Weighted clusters for the spin-1/2 ring-exchange model on a partly triangle-decorated hexaboride net, J = (1, 1, 0.5), K = 0.2

Spins 1/2 sit on the infinite hexaboride net with an extra site joined to both ends of each bond of one kind. Its 3D cell has nine sites (A1 to A6, B1 to B3), and A6(1,0,0) is A6 shifted by (1,0,0) cells. Each cell's 21 bonds form three symmetry classes:
class 1, J₁ = 1: A1–A2, A1–A3, A1–A4, A1–A5, A2–A3, A2–A5, A2–A6, A3–A4, A3–A6, A4–A5, A4–A6, A5–A6 (original bonds, making octahedra)
class 2, J₂ = 1: A1–A6(1,0,0), A2–A4(0,0,1), A3–A5(0,1,0) (original bonds, making dimers)
class 3, J₃ = 0.5: A1–B3(1,0,0), A2–B1, A3–B2, A4–B1(0,0,−1), A5–B2(0,−1,0), A6–B3 (making three-site paths)
H = Σ J Sᵢ·Sⱼ + K Σ R counts each bond once, with K = 0.2 and ħ = 1. Each cell has a term R on the rings A1–A2–A6–A4, A1–A3–A6–A5 and A2–A3–A4–A5. It is the cyclic permutation of the four spins plus its inverse. Bound the ground-state energy per site, e.

Bounds are rounded outwards (lower ones down, upper ones up). Unless stated otherwise, gaps and percentages come from the printed numbers.

Let c₁, c₂, c₃ be the means of ⟨S·S⟩ over each class and r that of ⟨R⟩ over the rings. Then e = (4/3)c₁ + (1/3)c₂ + (1/3)c₃ + (1/15)r. One bond has S·S = −3/4, 1/4 at total spin 0, 1, with levels −0.75, 0.25 in classes 1 and 2; −0.375, 0.125 in class 3. R lies between −2 and 2. Term by term, e ≥ −(5/3) × 0.75 − (2/3) × 0.375 − (1/3) × 0.4 > −1.6334.

Any state bounds e from above. These repeat a unit along the given cell vectors, perhaps with commuting or disjoint gates on top, so that interval arithmetic can evaluate them on the infinite lattice.
optimized unit | repeated by | e ≤
18 unentangled spins | (1,1,0) (1,0,1) (0,1,1) | −0.2520
one 15-site and one 12-site cluster | (1,1,−1) (1,0,1) (0,1,1) | −0.4814
one 15-site and one 12-site cluster joined by two 4-site and six 3-site gates | (1,1,−1) (1,0,1) (0,1,1) | −0.4856

For Anderson's cluster bound, spread one cell's total couplings, 12 for c₁, 3 for c₂, 3 for c₃ and 0.6 for r, over the matching terms in a cluster, to make an operator W. Averaged over its symmetry copies, ⟨W⟩ = 9e in the ground state, so e ≥ λ/9 for its lowest eigenvalue λ. The weights can be tuned, and other terms added with weights that cancel over equivalent places, since neither changes that average. These are five of 33 clusters tried with tuned weights, each the best trade-off of bound and simplicity in its size range, except IV, picked as a weaker contrast:
I, A1 with its six neighbours and one further site: A1, A6(1,0,0), B3(1,0,0), A2, A3, A4, A5, A6
II, a class-1 square with two of its ten neighbours and four further sites: A1, A2, A6, A4, A3, A5, B2, B2(0,−1,0), A3(0,−1,0), A5(0,1,0)
III, a class-1 square with nine of its ten neighbours: A1, A2, A6, A4, B1(0,0,−1), A2(0,0,−1), A3, A5, B1, B3, B3(1,0,0), A1(−1,0,0), A6(1,0,0)
IV, B1 with its two neighbours and ten further sites: B1, A2, A4(0,0,1), A1, A3, A5, A6, A1(0,0,1), A3(0,0,1), A5(0,0,1), A6(0,0,1), A4, A2(0,0,1)
V, a class-1 square with its ten neighbours and two further sites: A1, A2, A6, A4, A3, A5, A3(0,−1,0), A5(0,1,0), B1, B3, B1(0,0,−1), B3(1,0,0), A1(−1,0,0), A2(0,0,−1), A4(0,0,1), A6(1,0,0)

The table has certified lower bounds on e, with the number of free weights in brackets. The gap is from a row's best bound to the best trial state's energy, relative to 0.5023, that state's depth below the infinite-temperature energy 1/60.
cluster | sites | bonds by class | equal weights | tuned weights | added pair terms | added four-site terms | gap | seconds
I | 8 | 12+1+2 | −0.6169 | −0.5303 (4) | −0.5256 (5) | −0.5210 (11) | 7.0% | 0.3
II | 10 | 12+2+4 | −0.6033 | −0.5206 (3) | −0.5157 (4) | −0.5154 (8) | 5.9% | 0.6
III | 13 | 12+3+7 | −0.5857 | −0.5189 (11) | −0.5153 (31) | not run | 5.9% | 5
IV | 13 | 24+1+2 | −0.5811 | −0.5277 (3) | −0.5214 (4) | −0.5135 (10) | 5.6% | 2
V | 16 | 12+6+8 | −0.5980 | −0.5157 (4) | −0.5143 (12) | not run | 5.7% | 12
On IV, tuned weights close 56% of the gap from −0.5811, added pair terms 6.6% and added four-site terms 8.3%.

Number the sites of III from 1 to 13. Each row's terms share its weight evenly.
for | terms | equal weight | mean in a ground state of that W | tuned weight
c₁ | 1–2, 2–3 | 2 | −0.242 | 0.995
c₁ | 1–4, 3–4 | 2 | −0.240 | 3.36
c₁ | 1–7, 1–8, 3–7, 3–8 | 4 | −0.246 | 4.187
c₁ | 2–7, 2–8 | 2 | −0.248 | 0.591
c₁ | 4–7, 4–8 | 2 | −0.245 | 2.867
c₂ | 1–13, 3–12 | 2 | −0.116 | 2.075
c₂ | 4–6 | 1 | −0.116 | 0.925
c₃ | 1–11, 3–10 | 6/7 | 0.099 | 1.61
c₃ | 2–9 | 3/7 | −0.088 | 0.068
c₃ | 4–5 | 3/7 | 0.099 | 0.716
c₃ | 5–6 | 3/7 | −0.731 | 0.22
c₃ | 10–12, 11–13 | 6/7 | −0.731 | 0.386
r | 1–2–3–4 | 0.2 | −1.849 | 0.499
r | 1–7–3–8 | 0.2 | −1.919 | 0.182
r | 2–7–4–8 | 0.2 | −1.936 | −0.081
Equal weights let c₃ be −0.731 on 10–12 but 0.099 on the equivalent 4–5. Tuning gives these two terms the weights 0.19 and 0.72, and both means become −0.126 in a mixture of the tuned W's lowest states. For total Sᶻ = 1/2, 3/2, 5/2, 7/2, 9/2, W's lowest levels are −4.6696, −4.6696, −4.6657, −4.6085, −3.4185, and no other sector goes below the least of them. With these rounded weights, interval Cholesky factorization proves W ≥ −4.6697, so e ≥ −0.5189.

That optimum still tells apart operators that the lattice makes equivalent. Added terms equalize the sets (a), (b) and (c) in turn, each the best of up to four tried, using five of the 20 further free weights.
set | added terms | mean just before its turn | weight
(a) | S·S on 1–12, 3–13 | −0.081 | 0.148
(a) | S·S on 2–6 | −0.143 | −0.148
(b) | S·S on 1–10, 3–11 | −0.066 | 0.09
(b) | S·S on 2–5 | −0.155 | −0.117
(b) | S·S on 4–9 | −0.066 | 0.027
(c) | S·S on 1–3 | 0.229 | −1.254
(c) | S·S on 2–4 | 0.231 | 0.166
(c) | S·S on 7–8 | 0.250 | 1.088
The 15 earlier weights are now 1.196, 3.097, 4.23, 0.8, 2.677, 2.407, 0.593, 1.955, −0.003, 0.476, 0.082, 0.49, 0.49, 0.336, −0.226. With this rounding, W ≥ −4.6381, so e ≥ −0.5154, a gain of 0.0035. With unrounded weights, the three steps bring 18%, 27% and 55% of the gain. The table's −0.5153 comes from a separate certificate, with all 31 free weights tuned to seven decimals.

The best lower bound is the table's entry for IV with added four-site terms, whose certificate isn't printed. So −0.5135 ≤ e ≤ −0.4856, which is 0.2336 to 0.2615 below the unentangled state's −0.2520. Diagonalizing 18 sites with periods (1,1,0) (1,0,1) (0,1,1) gives an uncertified −0.5086.
uncertified mean | optimum of cluster IV | best trial state | difference × coefficient in e
c₁ | −0.2342 | −0.2429 | −0.0116
c₂ | −0.1462 | −0.0037 | 0.0475
c₃ | −0.1220 | −0.1076 | 0.0048
r | −1.6771 | −1.8711 | −0.0129
The last column adds up to 0.0278, which differs from cluster IV's gap of 0.0279 owing to rounding.

Retuning cluster III, without added terms, at other values of K gives these bounds, beside its uncertified means:
K | e ≥ | c₁ | c₂ | c₃ | r
−0.4 | −0.5745 | −0.16 | −0.23 | −0.12 | 1.79
−0.2 | −0.4657 | −0.16 | −0.35 | −0.12 | 1.37
0 | −0.4299 | −0.20 | −0.37 | −0.12 | −0.86
0.4 | −0.6346 | −0.24 | −0.12 | −0.09 | −1.82
0.6 | −0.7590 | −0.24 | −0.09 | −0.07 | −1.90
1 | −1.0168 | −0.25 | −0.05 | −0.05 | −1.96
Used as a trial state at another K, the original ground state has energy e + ((1/3)r)(K − 0.2), which can't be below that row's bound. Since e ≤ −0.4856, K = 1 gives r ≥ (−1.0168 + 0.4856)/(4/15) ≥ −1.992 and K = 0 gives r ≤ (−0.4299 + 0.4856)/(−1/15) ≤ −0.835.